# Aronszajn's intermediate Hamiltonians, which keep a few squares of a positive perturbation: 4 electrons in 5 orbitals of the singlet [C]1C=NN=N1

The singlet C₂HN₃ (SMILES [C]1C=NN=N1, with its heavy atoms numbered from the left). Bond lengths in Å: N4–N5, C1–N5 1.29. We keep 4 electrons in 5 localized RHF/6-31G orbitals, and freeze the other 30. Filled in the mean field: 1 = sp(N5), 2 = π(N4–N5). Empty: 3 = π*(C1–N5–N4), 4 = outer sp(N5), 5 = outer π(N4–N5). Outer orbitals lie beyond the valence shells. The exchange integrals (pq|pq) listed below are rounded up, to keep the repulsion positive.

H = Σ h_pq E_pq + ½ Σ (pq|rs) (E_pq E_rs − δ_qr E_ps), where E_pq = a†_p↑ a_q↑ + a†_p↓ a_q↓. It is defined by these rounded integrals, in units of 5 millihartree, with h_pq = h_qp and (pq|rs) = (qp|rs) = (rs|pq). Any others are zero.
h11 = −438, h22 = −358, h33 = −296, h44 = −163, h55 = −126, h14 = 60, h23 = 30, h25 = 41, h35 = −21
(11|11) = 153, (11|22) = 80, (11|33) = 92, (11|44) = 125, (11|55) = 78, (22|22) = 97, (22|33) = 90, (22|44) = 70, (22|55) = 88, (33|33) = 95, (33|44) = 79, (33|55) = 83, (44|44) = 113, (44|55) = 70, (55|55) = 85
(12|12) = 5, (13|13) = 9, (14|14) = 27, (15|15) = 3, (23|23) = 24, (24|24) = 2, (25|25) = 14, (34|34) = 3, (35|35) = 14, (45|45) = 5
(11|14) = −35, (11|23) = −24, (11|25) = −13, (11|35) = 15, (22|14) = −13, (22|23) = 11, (22|25) = −17, (22|35) = −5, (33|14) = −19, (33|23) = −2, (33|25) = −18, (33|35) = 2, (44|14) = −22, (44|23) = −18, (44|25) = −9, (44|35) = 11, (55|14) = −12, (55|23) = 7, (55|25) = −13, (55|35) = −3
(12|13) = −6, (12|15) = −1, (12|24) = −1, (12|34) = 2, (12|45) = 4, (13|15) = 2, (13|24) = 1, (13|34) = −2, (13|45) = −5, (14|23) = 9, (14|25) = 8, (14|35) = −9, (15|24) = 2, (15|34) = −2, (23|25) = −4, (23|35) = −15, (24|34) = −2, (25|35) = 3, (34|45) = 1

Proved bounds are rounded outwards, and the gaps between them come from the printed numbers. Means, estimates and other approximate numbers below are rounded one at a time, so a list of them can miss its exact total in the last digit, and one that shows as zero may just be small.

Let E be the lowest energy of 4 electrons in a singlet. The plan is to write H = B + V, where B's spectrum is known and V is positive, and then to keep just enough of V. We use the whole space to decide what to keep. But the proof needs V's action on only a few states, so it also works when there are infinitely many, provided that B has only finitely many levels, and no continuum, below E. Write n1 = E_11, T12 = E_12 + E_21 and so on.

## A trial state

H is small enough to diagonalize numerically, so we use the ground state and its energy to choose a short trial state, allowing up to nine configurations and 30 determinants in all. For an upper bound, mix these configurations, where |20↑0↓⟩ means a†_1↑ a†_1↓ a†_3↑ a†_5↓ acting on the vacuum, and so on:
φ1 = |22000⟩
φ2 = |20200⟩
φ3 = |02020⟩
φ4 = |↑↑↓↓0⟩ − |↑↓↑↓0⟩ − |↓↑↓↑0⟩ + |↓↓↑↑0⟩
φ5 = |↑↑0↓↓⟩ + |↑↓0↑↓⟩ − 2|↑↓0↓↑⟩ − 2|↓↑0↑↓⟩ + |↓↑0↓↑⟩ + |↓↓0↑↑⟩
φ6 = |20002⟩
φ7 = |02200⟩
φ8 = |20↑0↓⟩ − |20↓0↑⟩
φ9 = |00220⟩
The determinant |22000⟩ has the energy −2·438 − 2·358 + 153 + 97 + 4·80 − 2·5 = −1032. By the Slater–Condon rules, the lower triangle of ⟨φi|H + 1032|φj⟩ is
φ1: 0
φ2: 24, 162
φ3: 27, 0, 476
φ4: 34, 32, 32, 1418
φ5: −48, 0, −24, 36, 5742
φ6: 14, 14, 0, 0, −24, 448
φ7: 9, 5, 3, −6, 0, 0, 228
φ8: −8, 18, 0, 24, −42, 8, 0, 624
φ9: 0, 27, 24, 34, 0, 0, 2, 0, 632
Take ψ = 500 φ1 − 69 φ2 − 27 φ3 − 10 φ4 + 4 φ5 − 13 φ6 − 18 φ7 + 9 φ8 + 5 φ9. Then ⟨ψ|H + 1032|ψ⟩ = −1721024 and ⟨ψ|ψ⟩ = 256762, so E ≤ −1032 − 1721024/256762 ≤ −1038.70.

## Choosing the solvable part

Taking V to be the whole repulsion would leave a lowest energy of about −1658, which is far too low. So put only the repulsion of the density's fluctuation into V. That is ½ Σ (pq|rs) δE_pq δE_rs, with each δE measured from its mean in φ1, and an exact Cholesky factorization shows that it is a sum of squares. What it leaves of H is
−820 − 70.5 n1 − 75 n2 − 4.5 n3 + 152 n4 + 145.5 n5 − 6 T14 + 2 T23 + 4 T25
Squaring a_p ± a_q and its adjoint bounds each ±T_pq by n_p + n_q, by 4 − n_p − n_q, and so by 2. Use the first if φ1 has fewer than two electrons in p and q, the second if it has more, and otherwise 2. Putting those squares into V too leaves
B = −844 − 70.5 n1 − 75 n2 − 4.5 n3 + 152 n4 + 145.5 n5

From here on, measure energies from −1032, so that the upper bound from ψ is −6.70. With the occupations written in a row, the lowest of B's 50 singlet levels are
−103 for 22000, −37 for 12100, −32.5 for 21100, 29 for 02200, 33.5 for 11200, 38 for 20200
Each square that we keep will have rank one, so adding it to B can lift only one level past a given energy. So a tight bound needs a square for each level of B below E. If no level lies between E and the energy of ψ, that is three squares.

## Keeping one square

Since V = H − B is positive, the Cauchy–Schwarz inequality gives V ≥ V|ψ⟩⟨ψ|V/⟨ψ|V|ψ⟩. More generally, for several states u,
V ≥ Σ V|u_j⟩ (S⁻¹)_jk ⟨u_k|V, with S_jk = ⟨u_j|V|u_k⟩,
because the difference is (1 − R)† V (1 − R), for R = Σ |u_j⟩ (S⁻¹)_jk ⟨u_k|V. Call B plus the right-hand side H′. It acts on each u just as H does, so it is best to start with a good trial state.
For the normalized ψ, V has a mean of about 90.9, and Vψ has a length of about 98.9, with 92% of its weight on 22000 and 3.6% on 02020, leaving out any smaller parts.

The lowest levels of H′ are now about −37.00, −32.53 and −6.92. In its lowest state, the part of V that has been left out has a mean of about 128.00.

## The second square

Let w be the lowest state of H′, normalized, and V′ the part of V that is left out. Adding a state χ to the u raises the energy of w by ⟨χ|V′|w⟩²/⟨χ|V′|χ⟩, but the lowest level can't rise past the present second one. For each new square, we evaluate that formula for every configuration of up to six determinants that the u don't already span. The leading candidates are those in the top three, either by that formula or by their weight in w. Here are the leading candidates out of 50 configurations, with computed values.

|22000⟩: weight 0.000 in w, raises its energy by 0.00, new lowest level −37.00
|2↑↓00⟩ − |2↓↑00⟩: weight 0.000 in w, raises its energy by 0.00, new lowest level −37.00
|↑2↓00⟩ − |↓2↑00⟩: weight 1.000 in w, raises its energy by 128.00, new lowest level −32.53
|↑↓200⟩ − |↓↑200⟩: weight 0.000 in w, raises its energy by 6.00, new lowest level −34.87
|↑↓↑0↓⟩ − |↑↓↓0↑⟩ − |↓↑↑0↓⟩ + |↓↑↓0↑⟩: weight 0.000 in w, raises its energy by 1.48, new lowest level −36.13

Take χ1 = |↑2↓00⟩ − |↓2↑00⟩. For the normalized χ1, V has a mean of about 128.0, and Vχ1 has a length of about 134.9, with 90% of its weight on 12100, 4.0% on 11200 and 1.6% on 11101, leaving out any smaller parts.

The lowest levels of H′ are now about −32.53, −6.92 and 27.44. In its lowest state, the part of V that has been left out has a mean of about 131.36.

## The third square

|22000⟩: weight 0.002 in w, raises its energy by 1.87, new lowest level −31.84
|2↑↓00⟩ − |2↓↑00⟩: weight 0.998 in w, raises its energy by 131.36, new lowest level −6.98
|20200⟩: weight 0.000 in w, raises its energy by 3.32, new lowest level −31.37
|0↑↓20⟩ − |0↓↑20⟩: weight 0.000 in w, raises its energy by 4.56, new lowest level −29.26

Take χ2 = |2↑↓00⟩ − |2↓↑00⟩. For the normalized χ2, V has a mean of about 131.5, and Vχ2 has a length of about 140.2, with 88% of its weight on 21100, 3.7% on 01120 and 2.0% on 20200, leaving out any smaller parts.

The lowest levels of H′ are now about −6.98, 27.44 and 28.30. In its lowest state, the part of V that has been left out has a mean of about 0.21.
The lowest level is now within about 12% of the upper bound, which is our rule for stopping.

## Proving the bound

Completing squares in two different orders shows that the number of levels of H′ below L is the number of levels of B below L, less the number of negative eigenvalues of the Weinstein–Aronszajn matrix
W_jk = S_jk + ⟨u_j|V (B − L)⁻¹ V|u_k⟩.
Take L = −6.99, which has three levels of B below it. With the states as written, and not normalized, the lower triangle of W is about
ψ: −17008
χ1: 0, −790
χ2: −4026, 0, −1056
Gaussian elimination in exact arithmetic, on the unrounded matrix, gives pivots of about −17008, −790 and −104, of which three are negative. So H′ has no level below L, and E ≥ −1032 − 6.99 = −1038.99.

## Result

So −1038.99 ≤ E ≤ −1038.70 is proved for this Hamiltonian. The window is 0.29 wide (about 1.4 millihartree), against the 6.7 by which the upper bound lies below the mean-field determinant. Diagonalizing in floating point gives E ≈ −1038.88, which isn't part of the proof.

# The same method for one C–O π bond and two lone pairs of 2-azetidinone

2-azetidinone (C₃H₅NO, SMILES O=C1CCN1, with its heavy atoms numbered from the left). Bond lengths in Å: O–C2 1.20. We keep 6 electrons in 4 localized RHF/6-31G orbitals, and freeze the other 32. Filled in the mean field: 1 = sp(O), 2 = π(O–C2), 3 = p(N). Empty: 4 = π*(O–C2). The exchange integrals (pq|pq) listed below are rounded up, to keep the repulsion positive.

H = Σ h_pq E_pq + ½ Σ (pq|rs) (E_pq E_rs − δ_qr E_ps), where E_pq = a†_p↑ a_q↑ + a†_p↓ a_q↓. It is defined by these rounded integrals, in units of 10 millihartree, with h_pq = h_qp and (pq|rs) = (qp|rs) = (rs|pq). Any others are zero.
h11 = −325, h22 = −278, h33 = −201, h44 = −208, h23 = −1, h24 = −34, h34 = 12
(11|11) = 87, (11|22) = 61, (11|33) = 21, (11|44) = 44, (22|22) = 61, (22|33) = 26, (22|44) = 49, (33|33) = 59, (33|44) = 37, (44|44) = 53
(12|12) = 8, (13|13) = 1, (14|14) = 5, (23|23) = 2, (24|24) = 14, (34|34) = 7
(11|23) = −4, (11|24) = 19, (11|34) = −6, (22|23) = −1, (22|24) = 11, (22|34) = −7, (33|24) = −6, (33|34) = 10, (44|23) = 2, (44|24) = −2, (44|34) = −5
(12|13) = −1, (12|14) = 5, (13|14) = −1, (23|24) = −3, (23|34) = −1

Let E be the lowest energy of 6 electrons in a singlet.

## A trial state

H is small enough to diagonalize numerically, so we use the ground state and its energy to choose a short trial state, allowing up to nine configurations and 30 determinants in all. For an upper bound, mix these configurations, where |2↑2↓⟩ means a†_1↑ a†_1↓ a†_2↑ a†_3↑ a†_3↓ a†_4↓ acting on the vacuum, and so on:
φ1 = |2220⟩
φ2 = |2022⟩
φ3 = |2202⟩
φ4 = |0222⟩
φ5 = |2↑2↓⟩ − |2↓2↑⟩
The determinant |2220⟩ has the energy −2·325 − 2·278 − 2·201 + 87 + 61 + 59 + 4·61 + 4·21 + 4·26 − 2·8 − 2·1 − 2·2 = −991. By the Slater–Condon rules, the lower triangle of ⟨φi|H + 991|φj⟩ is
φ1: 0
φ2: 14, 104
φ3: 7, 2, 132
φ4: 5, 8, 1, 192
φ5: −2, −28, 2, −10, 116
Take ψ = 100 φ1 − 13 φ2 − 5 φ3 − 2 φ4 − 2 φ5. Then ⟨ψ|H + 991|ψ⟩ = −23292 and ⟨ψ|ψ⟩ = 10206, so E ≤ −991 − 23292/10206 ≤ −993.28.

## Choosing the solvable part

Taking V to be the whole repulsion would leave a lowest energy of about −1653, which is far too low. So put only the repulsion of the density's fluctuation into V. That is ½ Σ (pq|rs) δE_pq δE_rs, with each δE measured from its mean in φ1, and an exact Cholesky factorization shows that it is a sum of squares. What it leaves of H is
−846 − 37.5 n1 − 24.5 n2 − 23.5 n3 + 12.5 n4 − 10 T23 + 7.5 T24 + 5.5 T34
Squaring a_p ± a_q and its adjoint bounds each ±T_pq by n_p + n_q, by 4 − n_p − n_q, and so by 2. Use the first if φ1 has fewer than two electrons in p and q, the second if it has more, and otherwise 2. Putting those squares into V too leaves
B = −912 − 37.5 n1 − 14.5 n2 − 13.5 n3 + 12.5 n4

From here on, measure energies from −991, so that the upper bound from ψ is −2.28. With the occupations written in a row, the lowest of B's 10 singlet levels are
−52 for 2220, −26 for 2211, −25 for 2121, −2 for 1221, 0 for 2202, 1 for 2112
Each square that we keep will have rank one, so adding it to B can lift only one level past a given energy. So a tight bound needs a square for each level of B below E. If no level lies between E and the energy of ψ, that is three squares.

## Keeping one square

For the normalized ψ, V has a mean of about 48.6, and Vψ has a length of about 49.3, with 99.8% of its weight on 2220, leaving out any smaller parts.

The lowest levels of H′ are now about −26.00, −25.03 and −2.69. In its lowest state, the part of V that has been left out has a mean of about 79.89.

## The second square

Here are the leading candidates out of 10 configurations, with computed values.

|2220⟩: weight 0.000 in w, raises its energy by 0.04, new lowest level −25.99
|22↑↓⟩ − |22↓↑⟩: weight 1.000 in w, raises its energy by 79.89, new lowest level −25.04
|2202⟩: weight 0.000 in w, raises its energy by 3.44, new lowest level −25.45
|2↑2↓⟩ − |2↓2↑⟩: weight 0.000 in w, raises its energy by 0.50, new lowest level −26.00

Take χ1 = |22↑↓⟩ − |22↓↑⟩. For the normalized χ1, V has a mean of about 80.0, and Vχ1 has a length of about 83.3, with 92% of its weight on 2211 and 6.5% on 2202, leaving out any smaller parts.

The lowest levels of H′ are now about −25.04, −2.74 and −2.37. In its lowest state, the part of V that has been left out has a mean of about 81.54.

## The third square

|2220⟩: weight 0.002 in w, raises its energy by 0.02, new lowest level −25.04
|2↑2↓⟩ − |2↓2↑⟩: weight 0.990 in w, raises its energy by 81.53, new lowest level −2.85
|2↑↓2⟩ − |2↓↑2⟩: weight 0.000 in w, raises its energy by 0.27, new lowest level −24.98
|2022⟩: weight 0.000 in w, raises its energy by 3.73, new lowest level −24.28
|0222⟩: weight 0.000 in w, raises its energy by 0.34, new lowest level −24.92

Take χ2 = |2↑2↓⟩ − |2↓2↑⟩. For the normalized χ2, V has a mean of about 83.0, and Vχ2 has a length of about 86.1, with 93% of its weight on 2121 and 5.3% on 2022, leaving out any smaller parts.

The lowest levels of H′ are now about −2.85, −2.69 and −2.00. In its lowest state, the part of V that has been left out has a mean of about 88.10.

## The fourth square

|2220⟩: weight 0.110 in w, raises its energy by 1.97, new lowest level −2.79
|2202⟩: weight 0.683 in w, raises its energy by 79.27, new lowest level −2.71
|2022⟩: weight 0.045 in w, raises its energy by 5.31, new lowest level −2.77

Take χ3 = |2202⟩. For the normalized χ3, V has a mean of about 132.0, and Vχ3 has a length of about 134.1, with 97% of its weight on 2202 and 2.5% on 2211, leaving out any smaller parts.

The lowest levels of H′ are now about −2.71, −2.00 and −0.33. In its lowest state, the part of V that has been left out has a mean of about 8.96.

## The fifth square

|2220⟩: weight 0.840 in w, raises its energy by 0.72, new lowest level −2.69
|2↑↓2⟩ − |2↓↑2⟩: weight 0.099 in w, raises its energy by 7.86, new lowest level −2.36
|2022⟩: weight 0.051 in w, raises its energy by 0.72, new lowest level −2.69

Take χ4 = |2↑↓2⟩ − |2↓↑2⟩. For the normalized χ4, V has a mean of about 85.0, and Vχ4 has a length of about 85.7, with 98% of its weight on 2112, leaving out any smaller parts.

The lowest levels of H′ are now about −2.36, −2.00 and −0.30. In its lowest state, the part of V that has been left out has a mean of about 2.47.
The lowest level is now within about 12% of the upper bound, which is our rule for stopping.

## Proving the bound

Take L = −2.37, which has three levels of B below it. With the states as written, and not normalized, the lower triangle of W is about
ψ: 3779
χ1: −201.9, 11.54
χ2: −326.0, −137.0, −249.2
χ3: −418.2, −1585, 117.0, 7480
χ4: 4210, −63.93, −180.8, −827.4, 4511
Gaussian elimination in exact arithmetic, on the unrounded matrix, gives pivots of about 3779, 0.76, −31844, −24015 and −72, of which three are negative. So H′ has no level below L, and E ≥ −991 − 2.37 = −993.37.

## Result

So −993.37 ≤ E ≤ −993.28 is proved for this Hamiltonian. The window is 0.09 wide (about 0.90 millihartree), against the 2.28 by which the upper bound lies below the mean-field determinant. Diagonalizing in floating point gives E ≈ −993.31, which isn't part of the proof.

# The same method for one C–C σ bond and two unpaired electrons of the triplet [BH]C[CH2] with its C2–C3 bond stretched to 2.05 Å

The triplet C₂H₅B (SMILES [BH]C[CH2], with its heavy atoms numbered from the left), with its C2–C3 bond stretched from 1.48 to 2.05 Å. We keep 4 electrons in 4 localized ROHF/6-31G* orbitals of the triplet, and freeze the other 18. Filled in the mean field: 1 = σ(C2–C3). Half filled: 2 = sp(B), 3 = p(C3). Empty: 4 = σ*(C2–C3). The exchange integrals (pq|pq) listed below are rounded up, to keep the repulsion positive.

H = Σ h_pq E_pq + ½ Σ (pq|rs) (E_pq E_rs − δ_qr E_ps), where E_pq = a†_p↑ a_q↑ + a†_p↓ a_q↓. It is defined by these rounded integrals, in units of 10 millihartree, with h_pq = h_qp and (pq|rs) = (qp|rs) = (rs|pq). Any others are zero.
h11 = −161, h22 = −95, h33 = −132, h44 = −120, h12 = 4, h14 = 8, h23 = −1, h24 = −7, h34 = −1
(11|11) = 52, (11|22) = 23, (11|33) = 40, (11|44) = 51, (22|22) = 50, (22|33) = 17, (22|44) = 23, (33|33) = 56, (33|44) = 41, (44|44) = 54
(12|12) = 1, (13|13) = 3, (14|14) = 16, (24|24) = 2, (34|34) = 3
(11|12) = −3, (11|14) = −1, (11|24) = 3, (11|34) = 1, (22|12) = 3, (22|13) = 1, (22|14) = 3, (22|24) = −4, (33|12) = −4, (33|13) = −2, (33|14) = −12, (33|24) = 4, (44|12) = −3, (44|14) = 2, (44|24) = 3, (44|34) = 1
(12|14) = 2, (12|24) = −1, (13|14) = 1, (13|34) = −2, (14|24) = −2, (14|34) = 1

Let E be the lowest energy of 4 electrons in a triplet.

## A trial state

H is small enough to diagonalize numerically, so we use the ground state and its energy to choose a short trial state, allowing up to nine configurations and 30 determinants in all. For an upper bound, mix these configurations, where |2↑↑0⟩ means a†_1↑ a†_1↓ a†_2↑ a†_3↑ acting on the vacuum, and so on:
φ1 = |2↑↑0⟩
φ2 = |0↑↑2⟩
φ3 = |↑↑↑↓⟩ − |↑↑↓↑⟩ − |↑↓↑↑⟩ + |↓↑↑↑⟩
φ4 = |02↑↑⟩
φ5 = |↑0↑2⟩
φ6 = |↑↑20⟩
φ7 = |↑↑02⟩
φ8 = |20↑↑⟩
φ9 = |0↑2↑⟩
The determinant |2↑↑0⟩ has the energy −2·161 − 95 − 132 + 52 + 2·23 + 2·40 + 17 − 1 − 3 = −358. By the Slater–Condon rules, the lower triangle of ⟨φi|H + 358|φj⟩ is
φ1: 0
φ2: 16, 85
φ3: −6, 6, 116
φ4: 2, −4, −4, 82
φ5: 2, −4, −6, −1, 81
φ6: −1, 1, −2, 0, 0, 27
φ7: 1, 0, 2, 0, −1, 3, 68
φ8: −1, 2, 12, 1, −3, 0, 0, 37
φ9: −1, 0, −4, 1, 0, 10, −2, 0, 69
Take ψ = 100 φ1 − 19 φ2 + 5 φ3 − 3 φ4 − 3 φ5 + 4 φ6 − 2 φ7 + 2 φ8 + φ9. Then ⟨ψ|H + 358|ψ⟩ = −36975 and ⟨ψ|ψ⟩ = 10504, so E ≤ −358 − 36975/10504 ≤ −361.52.

## Choosing the solvable part

Taking V to be the whole repulsion would leave a lowest energy of about −578, which is far too low. So put only the repulsion of the density's fluctuation into V. That is ½ Σ (pq|rs) δE_pq δE_rs, with each δE measured from its mean in φ1, and an exact Cholesky factorization shows that it is a sum of squares. What it leaves of H is
−300 − 30 n1 − 8.5 n2 − 10 n3 + 8.5 n4 − 2 T12 − 0.5 T13 − 2 T14 − T23 − 1.5 T24
Squaring a_p ± a_q and its adjoint bounds each ±T_pq by n_p + n_q, by 4 − n_p − n_q, and so by 2. Use the first if φ1 has fewer than two electrons in p and q, the second if it has more, and otherwise 2. Putting those squares into V too leaves
B = −316 − 27.5 n1 − 8 n2 − 9.5 n3 + 7 n4

From here on, measure energies from −358, so that the upper bound from ψ is −3.52. With the occupations written in a row, the lowest of B's 15 triplet levels are
−30.5 for 2110, −15.5 for 2011, −14 for 2101, −12.5 for 1120, −11 for 1210, 2.5 for 1021, 4 for 1111 (three states), 5.5 for 1201
Each square that we keep will have rank one, so adding it to B can lift only one level past a given energy. So a tight bound needs a square for each level of B below E. If no level lies between E and the energy of ψ, that is five squares.

## Keeping one square

For the normalized ψ, V has a mean of about 24.1, and Vψ has a length of about 27.5, with 92% of its weight on 2110 and 7.7% on 0112, leaving out any smaller parts.

The lowest levels of H′ are now about −15.51, −14.00 and −12.51. In its lowest state, the part of V that has been left out has a mean of about 52.54.

## The second square

Here are the leading candidates out of 15 configurations, with computed values.

|2↑↑0⟩: weight 0.001 in w, raises its energy by 1.04, new lowest level −15.04
|20↑↑⟩: weight 0.999 in w, raises its energy by 52.54, new lowest level −14.00
|↑↓↑↑⟩ − |↓↑↑↑⟩: weight 0.000 in w, raises its energy by 1.79, new lowest level −14.94
|0↑↑2⟩: weight 0.000 in w, raises its energy by 0.07, new lowest level −15.47

Take χ1 = |20↑↑⟩. For the normalized χ1, V has a mean of about 52.5, and Vχ1 has a length of about 53.2, with 97% of its weight on 2011 and 2.0% on 1111, leaving out any smaller parts.

The lowest levels of H′ are now about −14.00, −12.51 and −11.01. In its lowest state, the part of V that has been left out has a mean of about 38.97.

## The third square

|2↑↑0⟩: weight 0.000 in w, raises its energy by 0.00, new lowest level −14.00
|2↑0↑⟩: weight 1.000 in w, raises its energy by 38.97, new lowest level −12.51
|↑↓↑↑⟩ − |↓↑↑↑⟩: weight 0.000 in w, raises its energy by 0.00, new lowest level −14.00
|↑↑02⟩: weight 0.000 in w, raises its energy by 3.03, new lowest level −12.95
|0↑2↑⟩: weight 0.000 in w, raises its energy by 0.19, new lowest level −13.95

Take χ2 = |2↑0↑⟩. For the normalized χ2, V has a mean of about 39.0, and Vχ2 has a length of about 41.0, with 90% of its weight on 2101 and 8.6% on 1102, leaving out any smaller parts.

The lowest levels of H′ are now about −12.51, −11.01 and −3.80. In its lowest state, the part of V that has been left out has a mean of about 39.33.

## The fourth square

|2↑↑0⟩: weight 0.001 in w, raises its energy by 1.06, new lowest level −11.97
|↑2↑0⟩: weight 0.000 in w, raises its energy by 0.03, new lowest level −12.51
|↑↑20⟩: weight 0.996 in w, raises its energy by 39.33, new lowest level −11.01
|0↑2↑⟩: weight 0.000 in w, raises its energy by 2.20, new lowest level −11.61

Take χ3 = |↑↑20⟩. For the normalized χ3, V has a mean of about 39.5, and Vχ3 has a length of about 41.0, with 93% of its weight on 1120 and 5.9% on 0121, leaving out any smaller parts.

The lowest levels of H′ are now about −11.01, −3.80 and 2.37. In its lowest state, the part of V that has been left out has a mean of about 51.81.

## The fifth square

|2↑↑0⟩: weight 0.002 in w, raises its energy by 0.08, new lowest level −10.97
|↑2↑0⟩: weight 0.997 in w, raises its energy by 51.81, new lowest level −3.82
|↑↓↑↑⟩ − |↓↑↑↑⟩: weight 0.000 in w, raises its energy by 1.26, new lowest level −10.64
3|↑↑↑↓⟩ − |↑↑↓↑⟩ − |↑↓↑↑⟩ − |↓↑↑↑⟩: weight 0.000 in w, raises its energy by 0.48, new lowest level −10.90
|0↑↑2⟩: weight 0.000 in w, raises its energy by 0.07, new lowest level −10.98

Take χ4 = |↑2↑0⟩. For the normalized χ4, V has a mean of about 52.0, and Vχ4 has a length of about 52.9, with 97% of its weight on 1210 and 2.0% on 1111, leaving out any smaller parts.

The lowest levels of H′ are now about −3.82, 2.36 and 3.02. In its lowest state, the part of V that has been left out has a mean of about 1.53.
The lowest level is now within about 12% of the upper bound, which is our rule for stopping.

## Proving the bound

Take L = −3.82, which has five levels of B below it. With the states as written, and not normalized, the lower triangle of W is about
ψ: −198
χ1: 28.5, −175
χ2: −21.5, 7.53, −104
χ3: −0.857, 0.0740, 17.3, −136
χ4: −222, 17.0, 0.716, −11.0, −316
Gaussian elimination in exact arithmetic, on the unrounded matrix, gives pivots of about −198, −171, −102, −133 and −59, of which five are negative. So H′ has no level below L, and E ≥ −358 − 3.82 = −361.82.

## Result

So −361.82 ≤ E ≤ −361.52 is proved for this Hamiltonian. The window is 0.30 wide (about 3.0 millihartree), against the 3.52 by which the upper bound lies below the mean-field determinant. Diagonalizing in floating point gives E ≈ −361.58, which isn't part of the proof.